Binary alloy on the fcc lattice, with V₁, V₃ and W

The infinite fcc lattice consists of the integer points (x, y, z) with x + y + z even, with metric R² = x² + y² + z². Each site has an occupation n = 0 or 1, and H = Σ V nᵢnⱼ + Σ W nᵢnⱼnₖ, counting each pair once, with couplings labelled by symmetry class. A solute atom has n = 1, and a host atom n = 0. W acts on every image of the equilateral triangle (0,0,0), (1,1,0), (1,0,1) (8 per site).

class | R² | example | pairs per site
1 | 2 | (0,0,0) to (1,1,0) | 6
3 | 6 | (0,0,0) to (2,1,1) | 12

Bound the least energy per site E₀ at each concentration θ from 0 to 1, for (V₁, V₃, W) = (20, 14, 5), (6, 2, −1), (12, 3, −4), (2, 1, 1), (3, −1, 1), (20, 9, −5), (20, 11, −1), (8, −2, −1) and (20, 6, −11).

With spatial averages θ = ⟨n⟩, P = ⟨nᵢnⱼ⟩ and T = ⟨nᵢnⱼnₖ⟩, the energy per site is E = 6V₁P₁ + 12V₃P₃ + 8WT. An inequality that holds in every state of a small cluster can be averaged over all the cluster's symmetry images. That makes it a linear constraint on these moments in any configuration, periodic or not. Below, a, b, c, … are the values on a cluster's sites, in order, and brackets give the classes of their pairs. Coexisting domains of two structures attain the chord between their points (θ, E). Kanamori's method proves a chord to be E₀ by writing E minus the chord as a sum of nonnegative terms.

For (20, 14, 5), E = 120P₁ + 168P₃ + 40T. A search of periodic cells suggests these structures, with moments (θ, P₁, P₃, T):
I: the pure host; (0, 0, 0, 0); E = 0
II: solute atoms only at (0,0,0), with periods (2,0,0), (0,2,0), (0,0,2) (4-site cell, L1₂ order); (1/4, 0, 0, 0); E = 0
III: solute atoms only where z ≡ 0 mod 3 (3-site cell, space group I4/mmm); (1/3, 1/9, 0, 0); E = 40/3
IV: solute atoms only where y ≡ 0 mod 2 (2-site cell, L1₀ order); (1/2, 1/6, 1/6, 0); E = 48
V: host atoms only at (0,0,0), with periods (2,0,0), (0,2,0), (0,0,2) (4-site cell, L1₂ order); (3/4, 1/2, 1/2, 1/4); E = 154
VI: the pure solute; (1, 1, 1, 1); E = 328

Chord I–II is exact, as E = 120P₁ + 168P₃ + 40T ≥ 0.
On the tetrahedron a (0,−1,−1), b (2,0,0), c (1,1,0), d (1,0,1) [bc, bd, cd in class 1; ab, ac, ad in 3], the integer N = a+b+c+d has ⟨N⟩ = 4θ and ⟨N²⟩ = 4θ + 6P₁ + 6P₃, so (N−1)(N−2) ≥ 0 gives L₁ = 1 − 4θ + 3P₁ + 3P₃ ≥ 0.
Chord II–III is exact, as E − (160θ − 40) = 40L₁ + 48P₃ + 40T ≥ 0.
On the equilateral triangle a (1,2,−1), b (0,0,0), c (2,1,1) [all pairs in class 3], (a+b+c−1)(a+b+c−2) ≥ 0 gives L₂ = 1 − 3θ + 3P₃ ≥ 0.
Chord III–IV is exact, as E − (208θ − 56) = 40L₁ + 16L₂ + 40T ≥ 0.
On (0,0,0), (1,1,0), (1,0,1) [all pairs in class 1; abc in T], L₃ = ⟨(1−a)(1−b)(1−c)⟩ = 1 − 3θ + 3P₁ − T ≥ 0.
On the regular tetrahedron a (0,0,0), b (1,1,0), c (1,0,1), d (0,1,1) [all pairs in class 1], N = a+b+c+d has ⟨N⟩ = 4θ and ⟨N²⟩ = 4θ + 12P₁, so (N−2)(N−3) ≥ 0 gives L₄ = 3 − 8θ + 6P₁ ≥ 0.
On the tetrahedron a (0,−1,−1), b (2,0,0), c (1,1,0), d (1,0,1) [ab, ac, ad in class 3; bcd in T], L₅ = ⟨abcd + b(1−a)(1−c)(1−d) + (1−a)(1−b)(1−d) + (1−a)(1−b)(1−c)⟩ = 2 − 5θ + 3P₃ + T ≥ 0.
Chord IV–V is exact, as E − (424θ − 164) = 16L₃ + 12L₄ + 56L₅ ≥ 0.
On (0,0,0), (2,1,1) [in class 3], L₆ = ⟨(1−a)(1−b)⟩ = 1 − 2θ + P₃ ≥ 0.
On the sites of L₃, ⟨a(1−b)(1−c) + b(1−a)(1−c) + c(1−a)(1−b)⟩ = 3θ − 6P₁ + 3T, so L₇ = θ − 2P₁ + T ≥ 0.
Chord V–VI is exact, as E − (696θ − 368) = 200L₃ + 168L₆ + 240L₇ ≥ 0.

The formation energies E − 328θ are −82 (II), −96 (III), −116 (IV) and −92 (V). A linear program at fixed θ also bounds E₀, starting from the range that the one-site moment leaves each term alone (Fréchet's inequalities). The table gives its bound at the θ of II, III, IV and V as larger clusters are admitted, and the worst gap there, relative to the 29 by which IV beats a random arrangement with the same θ, which has E = 77.

θ | 1/4 | 1/3 | 1/2 | 3/4 | gap
each term alone (Fréchet) | 0 | 0 | 0 | 154 | 166%
plus L on ≤ 3 sites | 0 | 0 | 48 | 154 | 46%
plus L on ≤ 4 sites | 0 | 40/3 | 48 | 154 | 0

For (6, 2, −1), E = 36P₁ + 24P₃ − 8T. The candidates are:
I: θ = 0, E = 0
II: θ = 1/4, E = 0
IV: θ = 1/2, E = 10
VII: host atoms only where z ≡ 0 mod 3 (3-site cell, space group I4/mmm); (2/3, 4/9, 1/3, 1/3); E = 64/3
V: θ = 3/4, E = 28
VI: θ = 1, E = 52

On the sites of L₃, ⟨ab(1−c) + ac(1−b) + bc(1−a)⟩ = 3P₁ − 3T, so L₈ = P₁ − T ≥ 0.
Chord I–II is exact, as E = 8L₈ + 28P₁ + 24P₃ ≥ 0.
On the sites of L₄, N = a+b+c+d has ⟨N⟩ = 4θ and ⟨N²⟩ = 4θ + 12P₁, so (N−1)(N−2) ≥ 0 gives L₉ = 1 − 4θ + 6P₁ ≥ 0.
On the tetrahedron a (0,−1,−1), b (2,0,0), c (1,1,0), d (1,0,1) [bc, bd, cd in 1; ab, ac, ad in 3; bcd in T], L₁₀ = ⟨abd + abc + acd(1−b) + (1−a)(1−b)(1−c)(1−d)⟩ = 1 − 4θ + 3P₁ + 3P₃ − T ≥ 0.
Chord II–IV is exact, as E − (40θ − 10) = 2L₉ + 8L₁₀ ≥ 0.
Chord IV–VII is exact, as E − (68θ − 24) = 4L₂ + 12L₃ + 4L₅ ≥ 0.
Chord VII–V is exact, as E − (80θ − 32) = 12L₃ + 4L₅ + 12L₆ ≥ 0.
Chord V–VI is exact, as E − (96θ − 44) = 20L₃ + 24L₆ + 12L₇ ≥ 0.
The formation energies E − 52θ are −13 (II), −16 (IV), −40/3 (VII) and −11 (V).

For (12, 3, −4), E = 72P₁ + 36P₃ − 32T. The candidates are:
I: θ = 0, E = 0
II: θ = 1/4, E = 0
VIII: solute atoms only at (0,0,0), (0,2,0), (1,0,1), (1,2,1), with periods (2,0,0), (1,3,0), (1,0,3) (9-site cell, space group I4/mmm); (4/9, 5/27, 1/9, 1/9); E = 124/9
IV: θ = 1/2, E = 18
VII: θ = 2/3, E = 100/3
VI: θ = 1, E = 76

Chord I–II is exact, as E = 32L₈ + 40P₁ + 36P₃ ≥ 0.
On the regular tetrahedron a (0,0,0), b (1,1,0), c (1,0,1), d (0,1,1), add these lines, whose means follow the arrows:
  −4(a + b + c + d) → −16θ
  4(ab + ac + ad + bc + bd + cd) → 24P₁
  −3(abc + abd + acd + bcd) → −12T
Over 2⁴ states the least sum is −4, so L₁₁ = 1 − 4θ + 6P₁ − 3T ≥ 0.
On the rhombus a (0,0,0), b (1,1,0), c (−1,0,1), d (0,1,1) [ab, ac, ad, bd, cd in 1; bc in 3; abd, acd in T], L₁₂ = ⟨abc(1−d) + ad(1−b)(1−c) + bcd(1−a) + (1−a)(1−b)(1−c)(1−d)⟩ = 1 − 4θ + 6P₁ + P₃ − 4T ≥ 0.
Chord II–VIII is exact, as E − ((496/7)θ − 124/7) = (80/7)L₁₀ + (32/7)L₁₁ + (12/7)L₁₂ ≥ 0.
Chord VIII–IV is exact, as E − (76θ − 20) = 4L₂ + 8L₁₀ + 8L₁₁ ≥ 0.
Chord IV–VII is exact, as E − (92θ − 28) = 8L₂ + 4L₅ + 12L₁₁ ≥ 0.
Chord VII–VI is exact, as E − (128θ − 52) = 16L₃ + 32L₆ + 4L₁₂ ≥ 0.
The formation energies E − 76θ are −19 (II), −20 (VIII), −20 (IV) and −52/3 (VII).

For (2, 1, 1), E = 12P₁ + 12P₃ + 8T. The candidates are:
I: θ = 0, E = 0
II: θ = 1/4, E = 0
IV: θ = 1/2, E = 4
V: θ = 3/4, E = 14
VI: θ = 1, E = 32

Chord I–II is exact, as E = 12P₁ + 12P₃ + 8T ≥ 0.
Chord II–IV is exact, as E − (16θ − 4) = 4L₁ + 8T ≥ 0.
On the sites of L₁₁, add:
  a + b + c + d → 4θ
  −2(ab + ac + ad + bc + bd + cd) → −12P₁
  3(abc + abd + acd + bcd) → 12T
Over 2⁴ states the least sum is 0, so L₁₃ = θ − 3P₁ + 3T ≥ 0.
Chord IV–V is exact, as E − (40θ − 16) = (8/3)L₄ + 4L₅ + (4/3)L₁₃ ≥ 0.
Chord V–VI is exact, as E − (72θ − 40) = 28L₃ + 12L₆ + 36L₇ ≥ 0.
The formation energies E − 32θ are −8 (II), −12 (IV) and −10 (V).

For (3, −1, 1), E = 18P₁ − 12P₃ + 8T. The candidates are:
I: θ = 0, E = 0
IX: solute atoms only where 2x + z ≡ 0 mod 4 (4-site cell, D0₂₂ order); (1/4, 0, 1/12, 0); E = −1
X: solute atoms only where 2x + z ≡ 0, 1 mod 4 (4-site cell, chalcopyrite-like order); (1/2, 1/6, 1/3, 0); E = −1
XI: host atoms only where 2x + z ≡ 0 mod 4 (4-site cell, D0₂₂ order); (3/4, 1/2, 7/12, 1/4); E = 4
VI: θ = 1, E = 14

On the sites of L₁, N = b+c+d−a has ⟨N⟩ = 2θ and ⟨N²⟩ = 4θ + 6P₁ − 6P₃, so N(N−1) ≥ 0 gives L₁₄ = θ + 3P₁ − 3P₃ ≥ 0.
Chord I–IX is exact, as E + 4θ = 4L₁₄ + 6P₁ + 8T ≥ 0.
Chord IX–X is exact, as E + 1 = L₉ + 4L₁₄ + 8T ≥ 0.
On the sites of L₁, N = b+c+d−a has ⟨N⟩ = 2θ and ⟨N²⟩ = 4θ + 6P₁ − 6P₃, so (N−1)(N−2) ≥ 0 gives L₁₅ = 1 − θ + 3P₁ − 3P₃ ≥ 0.
Chord X–XI is exact, as E − (20θ − 11) = (7/3)L₄ + (8/3)L₁₃ + 4L₁₅ ≥ 0.
Chord XI–VI is exact, as E − (40θ − 26) = 22L₃ + 30L₇ + 4L₁₅ ≥ 0.
The formation energies E − 14θ are −9/2 (IX), −8 (X) and −13/2 (XI).

For (20, 9, −5), E = 120P₁ + 108P₃ − 40T. The candidates are:
I: θ = 0, E = 0
II: θ = 1/4, E = 0
IV: θ = 1/2, E = 38
VII: θ = 2/3, E = 76
VI: θ = 1, E = 188

Chord I–II is exact, as E = 40L₈ + 80P₁ + 108P₃ ≥ 0.
Chord II–IV is exact, as E − (152θ − 38) = (2/3)L₉ + 36L₁₀ + (4/3)L₁₁ ≥ 0.
Chord IV–VII is exact, as E − (228θ − 76) = 16L₂ + 20L₅ + 20L₁₁ ≥ 0.
Chord VII–VI is exact, as E − (336θ − 148) = 40L₃ + 108L₆ ≥ 0.
The formation energies E − 188θ are −47 (II), −56 (IV) and −148/3 (VII).

For (20, 11, −1), E = 120P₁ + 132P₃ − 8T. The candidates are:
I: θ = 0, E = 0
II: θ = 1/4, E = 0
III: θ = 1/3, E = 40/3
IV: θ = 1/2, E = 42
VII: θ = 2/3, E = 284/3
V: θ = 3/4, E = 124
VI: θ = 1, E = 244

Chord I–II is exact, as E = 8L₈ + 112P₁ + 132P₃ ≥ 0.
Chord II–III is exact, as E − (160θ − 40) = 40L₁₀ + 12P₃ + 32T ≥ 0.
Chord III–IV is exact, as E − (172θ − 44) = 4L₂ + 40L₁₀ + 32T ≥ 0.
Chord IV–VII is exact, as E − (316θ − 116) = 16L₃ + 44L₅ + 12L₁₁ ≥ 0.
Chord VII–V is exact, as E − (352θ − 140) = 40L₃ + 32L₅ + 36L₆ ≥ 0.
Chord V–VI is exact, as E − (480θ − 236) = 104L₃ + 132L₆ + 96L₇ ≥ 0.
The formation energies E − 244θ are −61 (II), −68 (III), −80 (IV), −68 (VII) and −59 (V).

For (8, −2, −1), E = 48P₁ − 24P₃ − 8T. The candidates are:
I: θ = 0, E = 0
IX: θ = 1/4, E = −2
X: θ = 1/2, E = 0
VI: θ = 1, E = 16

Chord I–IX is exact, as E + 8θ = 8L₈ + 8L₁₄ + 16P₁ ≥ 0.
Chord IX–X is exact, as E − (8θ − 4) = (4/3)L₉ + (8/3)L₁₁ + 8L₁₄ ≥ 0.
Chord X–VI is exact, as E − (32θ − 16) = 8L₃ + 8L₁₅ ≥ 0.
The formation energies E − 16θ are −6 (IX) and −8 (X).

For (20, 6, −11), E = 120P₁ + 72P₃ − 88T. The candidates are:
I: θ = 0, E = 0
II: θ = 1/4, E = 0
VIII: θ = 4/9, E = 184/9
VII: θ = 2/3, E = 48
VI: θ = 1, E = 104

Chord I–II is exact, as E = 88L₈ + 32P₁ + 72P₃ ≥ 0.
On the centred hexagon a (0,1,−1), b (1,2,−1), c (0,0,0), d (1,1,0), e (2,2,0), f (1,0,1), g (2,1,1), add:
  −(a + b + c + e + f + g) − 2d → −8θ
  2(ad + bd + cd + de + df + dg) → 12P₁
  ae + af + bc + bg + cg + ef → 6P₃
  −2(abd + acd + bde + cdf + deg + dfg) → −12T
Over 2⁷ states the least sum is −2, so L₁₆ = 1 − 4θ + 6P₁ + 3P₃ − 6T ≥ 0.
Chord II–VIII is exact, as E − ((736/7)θ − 184/7) = (88/7)L₁₀ + (16/7)L₁₁ + (80/7)L₁₆ ≥ 0.
Chord VIII–VII is exact, as E − (124θ − 104/3) = (44/3)L₂ + (32/3)L₁₁ + (28/3)L₁₆ ≥ 0.
Chord VII–VI is exact, as E − (168θ − 64) = 44L₆ + (32/3)L₁₁ + (28/3)L₁₆ ≥ 0.
The formation energies E − 104θ are −26 (II), −232/9 (VIII) and −64/3 (VII). At θ = 2/3 the linear program's bound, with Fréchet's inequalities always kept, drops from 48 to 136/3 without L₁₆. No other single L matters there.

The searches whose results were kept took 2 s.